³¹P in the d5/2–s1/2–d3/2 shell model with a surface delta force, spin 9/2

³¹P is modelled as seven protons and eight neutrons outside an inert ¹⁶O core, in the finite basis of the orbits 0d5/2, 1s1/2 and 0d3/2 at ε = 0, 0.9 and 5.1 MeV. They interact only through the surface delta force −4πA δ(Ω₁₂), with all radial integrals set to 1 and A = 1.5 MeV for pairs of isospin 0 and 1 MeV for isospin 1. Bound E, the lowest of the 6,780 levels with spin I = 9/2.

Bounds are rounded outwards (lower ones down, upper ones up). Gaps come from the printed numbers, and each set of other percentages is rounded to sum to 100%, counting any unlisted rest.

Diagonal elements of the interaction V, in MeV:
d5/2–d5/2, J = 0…5: −3.00, −2.44, −0.69, −1.37, −0.29, −2.14
d5/2–s1/2, J = 2, 3: −1.20, −3.00 (T = 0) and −1.20, 0 (T = 1)
d5/2–d3/2, J = 1…4: −5.40, −2.14, −1.11, −2.14 (T = 0) and 0, −0.34, 0, −1.14 (T = 1)
s1/2–s1/2, J = 0, 1: −1.00, −1.50
s1/2–d3/2, J = 1, 2: −3.00, −1.80 (T = 0) and 0, −0.80 (T = 1)
d3/2–d3/2, J = 0…3: −2.00, −1.80, −0.40, −1.80
Between J = 0 pairs in d5/2, s1/2, d3/2, V ≈ [−3.00, −1.73, −2.45; −1.73, −1.00, −1.41; −2.45, −1.41, −2.00].

Average over all determinants of protons (d5/2)⁶ (s1/2)¹, neutrons (d5/2)⁶ (s1/2)². Pair counts times means of the unrounded V, isospin 0 then 1, are 21·(−1.9286) + 45·(−0.6000) for d5/2–d5/2, 9·(−2.2500) + 27·(−0.5000) for d5/2–s1/2 and 1.5·(−1.5000) + 1.5·(−1.0000) for s1/2–s1/2. With Σε = 2.7, this centroid, taken without regard to spin, is −102.30.

H is the sum over 105 pairs of V + (ε₁ + ε₂)/14, whose lowest eigenvalues, with their (J, T), are at least −8.741 (1, 0), −5.754 (0, 1), −5.048 (3, 0) and −4.831 (2, 0). So E ≥ 105·(−8.741) ≥ −917.81. By Sasaki's bound one pair state holds at most (15 − 1)/2 = 7 pairs, so filling the multiplets gives E ≥ 21·(−8.741) + 21·(−5.754) + 49·(−5.048) + 14·(−4.831) ≥ −619.39.

Minimizing ⟨H⟩ over two-body density matrices that obey necessary conditions gives a lower bound. Coupled to good angular momentum, the matrix has 63 entries, with ⟨I²⟩ = 99/4 (which fixes the spin only on average) and ⟨T²⟩ ≥ 3/4. D, Q and G require ⟨O†O⟩ ≥ 0 for O = aa, a†a† and a†a, and T1 and T2 require ⟨O†O + OO†⟩ ≥ 0 for a†a†a† and a†a†a, in blocks labelled by the rank and isospin of O. Where a row's optimum clearly violates a block not yet imposed, one is named.
conditions | blocks, largest size | E ≥ | gap | violated eigenvalue | time
D | 10, 5 | −438.62 | 4433% | G(2, 0): −5.1 | 40 ms
DQ | 20, 5 | −210.21 | 1354% | G(2, 0): −1.5 | 50 ms
DG | 22, 8 | −129.68 | 269% | Q(1, 0): −0.21 | 90 ms
DQG | 32, 8 | −126.04 | 220% | T2(1/2, 1/2): −0.22 | 0.1 s
+T1 | 45, 22 | −125.73 | 216% | T2(1/2, 1/2): −0.20 | 0.2 s
+T2 | 60, 66 | −117.77 | 108% | – | 1 s
From above, diagonalization (20,007 states, 5 s) gives −109.72. So −117.77 ≤ E ≤ −109.72 MeV, with the lower bound from the +T2 row, whose own certificate isn't printed. Gaps to that upper bound are shares of 7.42 MeV, the trial state's gain below the centroid.

In the trial state, the DQG certificate's squares make up its gap of 16.32 MeV (G 87%, Q 13%). Of its 12 G blocks, these matter most. Listed, from unrounded values, are the lowest eigenvalue at the DQ optimum, the MeV lost if the block is dropped, its squares' value in the trial state, and the main transitions in its leading square.
block | eigenvalue | loss | value | transitions
(1, 0) | −1.45 | 14 | 0.90 | 48% d3/2→d5/2, 21% d3/2→d3/2, 17% d5/2→d3/2
(2, 1) | −0.61 | 11 | 3.12 | 26% d3/2→d5/2, 24% d3/2→s1/2, 23% s1/2→d5/2
(1, 1) | −0.58 | 7.2 | 3.70 | 36% d3/2→d5/2, 24% d5/2→d5/2, 19% d5/2→d3/2
(3, 0) | −0.93 | 1.8 | 1.89 | 37% d3/2→d5/2, 30% d5/2→d5/2, 17% d3/2→d3/2
(2, 0) | −1.51 | 1.3 | 1.12 | 40% s1/2→d5/2, 24% d5/2→s1/2, 24% d3/2→s1/2
(3, 1) | −0.24 | 1.3 | 3.04 | 30% s1/2→d5/2, 27% d5/2→d5/2, 25% d5/2→s1/2
(0, 1) | −0.93 | 0.38 | 0.41 | 51% d5/2→d5/2, 48% d3/2→d3/2

The orbits' occupations (uncertified), and the number of pairs in the fullest J = 0 isotriplet:
optimum | d5/2 | s1/2 | d3/2 | pairs
DQ | 8.17 | 2.74 | 4.09 | 7.42
DQG | 8.01 | 2.55 | 4.44 | 1.93
+T1 | 7.97 | 2.78 | 4.24 | 2.03
+T2 | 8.99 | 3.02 | 2.99 | 2.36
diagonalization | 8.81 | 2.75 | 3.44 | 2.07

With ⟨H⟩ ≤ −109.72 added, the last rung proves that the lowest state has, on average, 6.63 to 11.00 nucleons in d5/2, 0.71 to 3.98 in s1/2 and 0.81 to 5.55 in d3/2. So d5/2 holds at least 1.00 fewer than the 12 of simple filling.